A moment bootstrap for the t–J model on the two-leg ladder at n = 1/4

Spin-½ electrons move on an infinite one-dimensional lattice with sites A and B in each cell, and the operators c are projected so that no site is doubly occupied. Each cell's bonds, with the far end's cell offset in brackets, are of two types:
  α (legs): A–A(1), B–B(1), with t = 1, J = 0.3
  β (rungs): A–B, with t = 2, J = 1.2
Each site has three bonds.

  H = Σ_bonds [−t T_ij + J(S_i·S_j − (1/4) n_i n_j)],

with T_ij = Σ_σ (c†_iσ c_jσ + h.c.), n_i = n_i↑ + n_i↓ and S_i the spin at i. There are n = 1/4 electrons per site, or 1/2 per cell, and e is the ground-state energy per site. Which families of operators raise the lower bound on e most?

Bounds on e are rounded outwards (lower ones down, upper ones up), and a tiny safety margin can shift even round values. Gaps and percentages come from the rounded bounds.

For any operators O_a, the matrix ⟨O_a† O_b⟩ is positive semidefinite. The expectation values (moments) of a ground state averaged over the symmetries of H obey this. So the least energy of all symmetric moments that do, and that have the given density, is a lower bound, which a sum of squares certifies. Sites are named by position, so B1 is site B of cell 1. The equation of motion
  [c↑(A1), H] = −[c↑(A0) + c↑(A2)] − 2 c↑(B1) − 0.075 [n(A0) + n(A2)] c↑(A1) + 0.15([S(A0) + S(A2)]·σ c(A1))↑ + 0.5 n(A1) [c↑(A0) + c↑(A2)] − (S(A1)·σ [c(A0) + c(A2)])↑ − 0.3 n(B1) c↑(A1) + 0.6(S(B1)·σ c(A1))↑ + n(A1) c↑(B1) − 2(S(A1)·σ c(B1))↑
suggests which O to try, with σ the Pauli matrices.

Positive density matrices on single bonds, kept throughout, give e ≥ −1.00001. At that optimum the amplitudes g = ⟨c†_i↑ c_j↑⟩ around a site have Σg² = 3 × 0.125² ≈ 0.047, within Pauli's limit ⟨n↑⟩(1 − ⟨n↑⟩) = 0.125 × 0.875 ≈ 0.109. Operators are taken from windows: those of radius 0 to 5, counted in bonds, around the sites A0 A1 hold 2, 6, 10, 14, 18 and 22 sites. Taking as O every c_i and c†_i in the largest window gives −0.94992. That optimum has Σg² = 2 × 0.110² + 0.125² ≈ 0.040. The site is empty, spin up or spin down with probabilities 0.750, 0.125 and 0.125, and Cauchy–Schwarz limits Σg² to 0.750 × 0.125 ≈ 0.094. With windows of radius 0, 1, 2, 3 and 5 this bound is −1.00001, −1.00001, −0.96413, −0.95792 and −0.94992.

Upper bounds come from trial states. Uncorrelated sites, filled at random, have energy −9/640. A Fermi sea with one fixed spin direction on each site (a net spin of 0.12 per site) gives e ≤ −0.81830. Matrix-product states of bond dimension 16, 40 and 100 give e ≤ −0.86275, −0.86477 and −0.86512. A gap is the distance from a lower bound to −0.86512, relative to the energy −9/640 + 0.86512 ≈ 0.85106 gained over the uncorrelated sites.

Each round now tries every remaining family and keeps the best. One-site operators fill the window of radius 4, and the others that of radius 3, which has 18 bonds. Here a pair i, j is a bond; a triple i, j, k is any three connected sites; l is two bonds from i; ñ_i = n_i − 2/3. Adjoints and all spin components are included. The 5-site ρ is the density matrix of the sites A0 B0 A1 B1 A2. A ground state also has ⟨[H, O]⟩ = 0, which is tried for number-conserving O of low degree whose equation needs no new moments. Each entry is the rise of the rounded lower bound, in percent of the distance 0.08480 from −0.94992 to the upper bound, and 0 stands for anything under 0.05.
family | new moments at first | round 1 | round 2 | round 3 | round 4 | round 5
{n_i, S_i, c†_i c_j} | 160 | 49.0 | 8.0 | 2.8 | 0.6 | 0.3
c_i c_j | 46 | 0 | 0 | 0 | 0 | 0
ñ_i c_j | 112 | 25.1 | 4.9 | 3.5 | 0.7 | kept
S_i c_j | 175 | 56.4 | kept | kept | kept | kept
S_i S_j | 64 | 0 | 0 | 0 | 0 | 0
ñ_i ñ_j | 24 | 0 | 0 | 0 | 0 | 0
c_i c_j c_k | 329 | 0 | 0 | 0 | 0 | 0
S_i c_l | 258 | 25.8 | 18.9 | kept | kept | kept
5-site ρ | 467 | 33.6 | 5.3 | 7.1 | kept | kept
⟨[H, O]⟩ = 0 | 0 | no equations | no equations | no equations | 0 | 0
Most of what {n_i, S_i, c†_i c_j} offered in round 1 is also supplied by S_i c_j. Most of what 5-site ρ offered in round 1 is also supplied by S_i c_j.

In the ladder each row adds to those above it. The last columns are some uncertified means at one optimum. Sums and limits use their unrounded values.
added | moments | largest matrix | seconds for this solve alone | lower bound | gap | T_ij on α | S_i·S_j on α | n_i n_j on α | T_ij on β | S_i·S_j on β | Σg² | its Cauchy–Schwarz limit
bonds only | 7 | 2 | <0.1 | −1.00001 | 16% | 0.500 | 0.000 | 0.000 | 0.500 | 0.000 | 0.047 | 0.094
c_i | 27 | 22 | <0.1 | −0.94992 | 10% | 0.441 | −0.022 | 0.029 | 0.500 | 0.000 | 0.040 | 0.094
S_i c_j | 202 | 58 | 0.2 | −0.90210 | 4.3% | 0.403 | −0.006 | 0.048 | 0.491 | −0.003 | 0.035 | 0.094
S_i c_l | 666 | 102 | 1 | −0.88609 | 2.5% | 0.395 | −0.016 | 0.049 | 0.477 | −0.008 | 0.034 | 0.094
5-site ρ | 1053 | 102 | 3 | −0.88007 | 1.8% | 0.392 | −0.016 | 0.026 | 0.474 | −0.009 | 0.033 | 0.094
ñ_i c_j | 1318 | 138 | 4 | −0.87949 | 1.7% | 0.390 | −0.015 | 0.033 | 0.475 | −0.009 | 0.033 | 0.094
{n_i, S_i, c†_i c_j} | 1440 | 138 | 5 | −0.87922 | 1.7% | 0.390 | −0.016 | 0.033 | 0.474 | −0.009 | 0.033 | 0.094
all the others at once | 1884 | 138 | 8 | −0.87911 | 1.6% | 0.391 | −0.017 | 0.033 | 0.473 | −0.010 | 0.033 | 0.094

From the bound −0.87922 after round 5, leaving out 5-site ρ costs 0.00360; c_i costs 0.00356; S_i c_l costs 0.00304; S_i c_j costs 0.00195; ñ_i c_j costs 0.00038; {n_i, S_i, c†_i c_j} costs 0.00027.

The gap 0.01399 of the best bound splits among the terms of H by the difference of their uncertified means:
term | coefficient per site | mean in the bound | in the best trial state | part of the gap
T_ij on α bonds | −1 | 0.39053 | 0.38014 | 0.01039
S_i·S_j on α bonds | 0.3 | −0.01666 | −0.01748 | −0.00025
n_i n_j on α bonds | −0.075 | 0.03305 | 0.03579 | −0.00021
T_ij on β bonds | −1 | 0.47345 | 0.46779 | 0.00566
S_i·S_j on β bonds | 0.6 | −0.00957 | −0.01157 | −0.00120
n_i n_j on β bonds | −0.15 | 0.01277 | 0.01546 | −0.00040

Result: −0.87911 ≤ e ≤ −0.86512, a gap of 1.6%. The best mean-field energy found, −0.81830, is too high by 0.04682 to 0.06081.